A Delsarte–Yudin test of the harmonic frame {0, 1, 2, 5} modulo 8 as a ground state of exp(−4r²) on ℂP³

N = 8 pure states of a system with 4 levels act as classical particles. Unit vectors x and y have the distance r = √(1 − |⟨x,y⟩|²). The energy E sums exp(−4r²) over all 28 pairs, and E₀ is its minimum. The candidate is the states with amplitudes ω^(ja)/√4, where ω = exp(2πi/8), a runs over 0, 1, 2, 5, and j = 0, …, 7.

Bounds are rounded outwards (lower ones down, upper ones up). Unlike other decimals, differences from a bound (also as percentages) use its printed value.

Among the a, the differences 1, 2, …, 4 modulo 8 occur 2, 1, 2, 2 times. So |Σ ω^(ja)|² = 2, 4, 2, 0 for j = 1, …, 4, and dividing by 16 gives the squared overlaps.

With t = |⟨x,y⟩|², a pair has f(t) = exp(4t − 4). The zonal polynomials of ℂP³ are P₁ = (4t − 1)/3, P₂ = (15t² − 10t + 1)/6, P₃ = (56t³ − 63t² + 18t − 1)/10, P₄ = (210t⁴ − 336t³ + 168t² − 28t + 1)/15, … Decimals are calculated from unrounded values, and then rounded.
t | partners n | f | P₁ | P₂ | P₃ | P₄
0 | 1 | 0.0183156 | −1/3 | 1/6 | −1/10 | 1/15
1/8 | 4 | 0.0301974 | −1/6 | −1/384 | 3/80 | −983/30720
1/4 | 2 | 0.0497871 | 0 | −3/32 | 7/160 | 3/640
So E/N = ½ Σ n f = 0.11934. The candidate's structure factors S_k = 1 + Σ n P_k are S₁ = 0, S₂ = 31/32, S₃ = 91/80, S₄ = 2427/2560, so it's a 1-design. Any configuration's S_k are sums of squares, and for h = Σ c_k P_k,
2E/N = 8c₀ − h(1) + Σ n (f − h) + Σ_(k≥1) c_k S_k.
A bound needs h ≤ f and c₁, c₂, … ≥ 0.

Interpolating f at its own 0, 1/8, 1/8, 1/4, 1/4 gives Newton coefficients 0.0183156, 0.095054, 0.205885, 0.326156, 0.360106, and h = 0.0694094 + 0.255123 P₁ + 0.27078 P₂ + 0.128977 P₃ + 0.0257219 P₄. It proves E₀/N ≥ −0.0974, and misses the candidate by (c₂S₂ + c₃S₃ + c₄S₄)/2 ≈ 0.217.

With S₁ = 0 the 7 partners have the mean t = 1/7, so Jensen's inequality suggests a tangent there. At t = 1/7, f = 0.0324332 and f′ = 0.129733, so the tangent is h = 0.0463332 + 0.0972997 P₁. The slack f − h = (t − 1/7)² f⁽²⁾(ξ)/2 is nonnegative, like every derivative of f. Hence E₀/N ≥ (8c₀ − h(1))/2 ≈ (8 × 0.0463332 − 0.143633)/2, and
0.11351 ≤ E₀/N ≤ 0.11934.

These bounds differ by 0.00583, which is 4.9% of the upper bound. Of the slack, 37.9% comes from t = 0, 2.8% from t = 1/8 and 59.3% from t = 1/4. The candidate is not a ground state: numerical descent reaches a verified E/N ≤ 0.11352, which is below the candidate's E/N by 0.00582, or over 99% of the gap. So 0.11351 ≤ E₀/N ≤ 0.11352.